The equation of state of the spinless t–V model on a chain with triangles and four sites per cell

Spinless fermions move on an infinite one-dimensional lattice with sites A, B, C and D in each cell. Each cell's bonds, with the far end's cell offset in brackets, are of three types:
  α: A–B, A–C, B–C
  β: A–D, B–D, C–D
  γ: D–D(1)
Coordination numbers are 3 for A, B and C, and 5 for D.

  H = Σ_bonds [−t T_ij + V n_i n_j],

with T_ij = c†_i c_j + h.c. and n_i = c†_i c_i. Here t = 1 and V = 6. Let e(n) be the ground-state energy per site at n fermions per site. What do bounds on it prove about the chemical potential, the charge gap at n = 1/2 and phase separation?

Bounds are rounded outwards (lower ones down, upper ones up), and the lines' intercepts down. Percentages come from the printed numbers.

Lower bounds come from Anderson's argument. In a symmetry-averaged state equivalent terms have equal means, so one cell of H − μ Σ n_i has the same mean as any cluster operator h with the same total coefficient for each type of term. That mean is at least the lowest level of h over all particle numbers. The equivalent sites are A ~ B ~ C. The coefficients are optimized on the sites D0 A1 B1 C1 D1 D2, and then on A0 B0 C0 D0 A1 B1 C1 D1 A2 B2 C2 D2 D3, there with T_ij and n_i n_j allowed on further pairs, in 8 s a point. Sites are named by position, so B1 is site B of cell 1. Upper bounds are from matrix-product states of bond dimension up to 56. The gap between the two is given relative to the energy that the upper bound gains over uncorrelated sites, filled at random.

At n = 1/2, with sites numbered from 1 as listed, the coefficients on six sites, at μ = 9.74, round to
  h = −3(T_23 + T_24 + T_34)/3 − 3(T_25 + T_35 + T_45)/3 − (T_15 + T_56)/2 + 18(n_2 n_3 + n_2 n_4 + n_3 n_4)/3 + 18(n_2 n_5 + n_3 n_5 + n_4 n_5)/3 + 6(n_1 n_5 + n_5 n_6)/2 − 29.22(n_2 + n_3 + n_4)/3 − 0.49(n_1 + n_6)/2 − 9.25 n_5.
With 0, 1, 2, … fermions the lowest levels are about 0.00, −12.64, −15.385, −15.353, −15.385, −12.09, 3.04. The proved minimum gives e ≥ [−15.3849 + 9.74 × 2]/4 ≥ 1.0237. A separate certificate, not shown, has less rounded coefficients, and its own minimum over all particle numbers gives 1.0238.

The table's other lower bounds, including all those on 13 sites, come from separate certificates that are not shown. Unless stated otherwise, what follows uses the better lower bound in each row. Each certificate holds at every density, as a line of slope μ below e(n).
n | lower bound, 6 sites | lower bound, 13 sites | upper bound | uncorrelated sites | gap | the better bound's line
1/8 | −0.4666 | −0.4171 | −0.4129 | 0.1641 | 0.73% | −0.0951 − 2.576n
1/4 | −0.7263 | −0.7194 | −0.7191 | 0.6563 | 0.022% | −0.7647 + 0.181n
3/8 | 0.0607 | 0.1061 | 0.1231 | 1.4766 | 1.3% | −2.6569 + 7.368n
1/2 | 1.0238 | 1.0305 | 1.0309 | 2.6250 | 0.025% | −3.3725 + 8.806n
7/12 | 2.0092 | 2.0502 | 2.0687 | 3.5729 | 1.2% | −5.6761 + 13.245n
5/8 | 2.5607 | 2.6061 | 2.6231 | 4.1016 | 1.1% | −5.7489 + 13.368n
3/4 | 4.2738 | 4.2806 | 4.2809 | 5.9063 | 0.018% | −7.0849 + 15.154n
5/6 | 5.7612 | 5.8024 | 5.8187 | 7.2917 | 1.1% | −10.3343 + 19.364n
7/8 | 6.6471 | 6.6535 | 6.6829 | 8.0391 | 2.2% | −15.1279 + 24.893n
Exactly, e(0) = 0 and e(1) = 10.5.

Since e is convex, its slopes on either side of n lie between those of any chords to a lower and a higher density. The best chords give:
  n = 1/8: μ ≥ (−0.4171 − 0)/0.125 ≥ −3.34 and μ ≤ (−0.7191 + 0.4171)/0.125 ≤ −2.41
  n = 1/4: μ ≥ (−0.7194 + 0.4129)/0.125 ≥ −2.46 and μ ≤ (0.1231 + 0.7194)/0.125 ≤ 6.74
  n = 3/8: μ ≥ (0.1061 + 0.7191)/0.125 ≥ 6.60 and μ ≤ (1.0309 − 0.1061)/0.125 ≤ 7.40
  n = 1/2: μ ≥ (1.0305 − 0.1231)/0.125 ≥ 7.25 and μ ≤ (2.0687 − 1.0305)/(1/12) ≤ 12.46
  n = 7/12: μ ≥ (2.0502 − 1.0309)/(1/12) ≥ 12.23 and μ ≤ (4.2809 − 2.0502)/(1/6) ≤ 13.39
  n = 5/8: μ ≥ (2.6061 − 2.0687)/(1/24) ≥ 12.89 and μ ≤ (4.2809 − 2.6061)/0.125 ≤ 13.40
  n = 3/4: μ ≥ (4.2806 − 2.0687)/(1/6) ≥ 13.27 and μ ≤ (5.8187 − 4.2806)/(1/12) ≤ 18.46
  n = 5/6: μ ≥ (5.8024 − 4.2809)/(1/12) ≥ 18.25 and μ ≤ (6.6829 − 5.8024)/(1/24) ≤ 21.14
  n = 7/8: μ ≥ (6.6535 − 5.8187)/(1/24) ≥ 20.03 and μ ≤ (10.5 − 6.6535)/0.125 ≤ 30.78
The charge gap at n = 1/2, the jump of the slope, is at most 12.46 − 7.25 = 5.21. Chords cannot show that it is positive.

If two densities coexist, e is linear between them. That rules out these pairs, and any that enclose them:
  0 and 1/4: mixed with weights 1/2 and 1/2, they have energy at least −0.3597, but e(1/8) ≤ −0.4129;
  1/8 and 3/8: mixed with weights 1/2 and 1/2, they have energy at least −0.1555, but e(1/4) ≤ −0.7191;
  1/4 and 1/2: mixed with weights 1/2 and 1/2, they have energy at least 0.1555, but e(3/8) ≤ 0.1231;
  3/8 and 7/12: mixed with weights 2/5 and 3/5, they have energy at least 1.2725, but e(1/2) ≤ 1.0309;
  1/2 and 5/8: mixed with weights 1/3 and 2/3, they have energy at least 2.0809, but e(7/12) ≤ 2.0687;
  5/8 and 5/6: mixed with weights 2/5 and 3/5, they have energy at least 4.5238, but e(3/4) ≤ 4.2809;
  3/4 and 7/8: mixed with weights 1/3 and 2/3, they have energy at least 5.8625, but e(5/6) ≤ 5.8187;
  5/6 and 1: mixed with weights 3/4 and 1/4, they have energy at least 6.9768, but e(7/8) ≤ 6.6829.

At a given μ the density minimizes e − μn. A line a + sn and a trial value Φ of e − μn then require a + (s − μ)n ≤ Φ.
  At μ = 3 the state with n = 1/4 reaches −1.4691, so n ≥ (−1.4691 + 0.7647)/(0.181 − 3) ≥ 0.24 and n ≤ (−1.4691 + 2.6569)/(7.368 − 3) ≤ 0.28.
  At μ = 8.5 the state with n = 1/2 reaches −3.2191, so n ≥ (−3.2191 + 2.6569)/(7.368 − 8.5) ≥ 0.49 and n ≤ (−3.2191 + 3.3725)/(8.806 − 8.5) ≤ 0.51.
  At μ = 14 the state with n = 3/4 reaches −6.2191, so n ≥ (−6.2191 + 5.7489)/(13.368 − 14) ≥ 0.74 and n ≤ (−6.2191 + 7.0849)/(15.154 − 14) ≤ 0.76.
  At μ = 19.5 the state with n = 5/6 reaches −10.4313, so n ≥ (−10.4313 + 7.0849)/(15.154 − 19.5) ≥ 0.76 and n ≤ (−10.4313 + 15.1279)/(24.893 − 19.5) ≤ 0.88.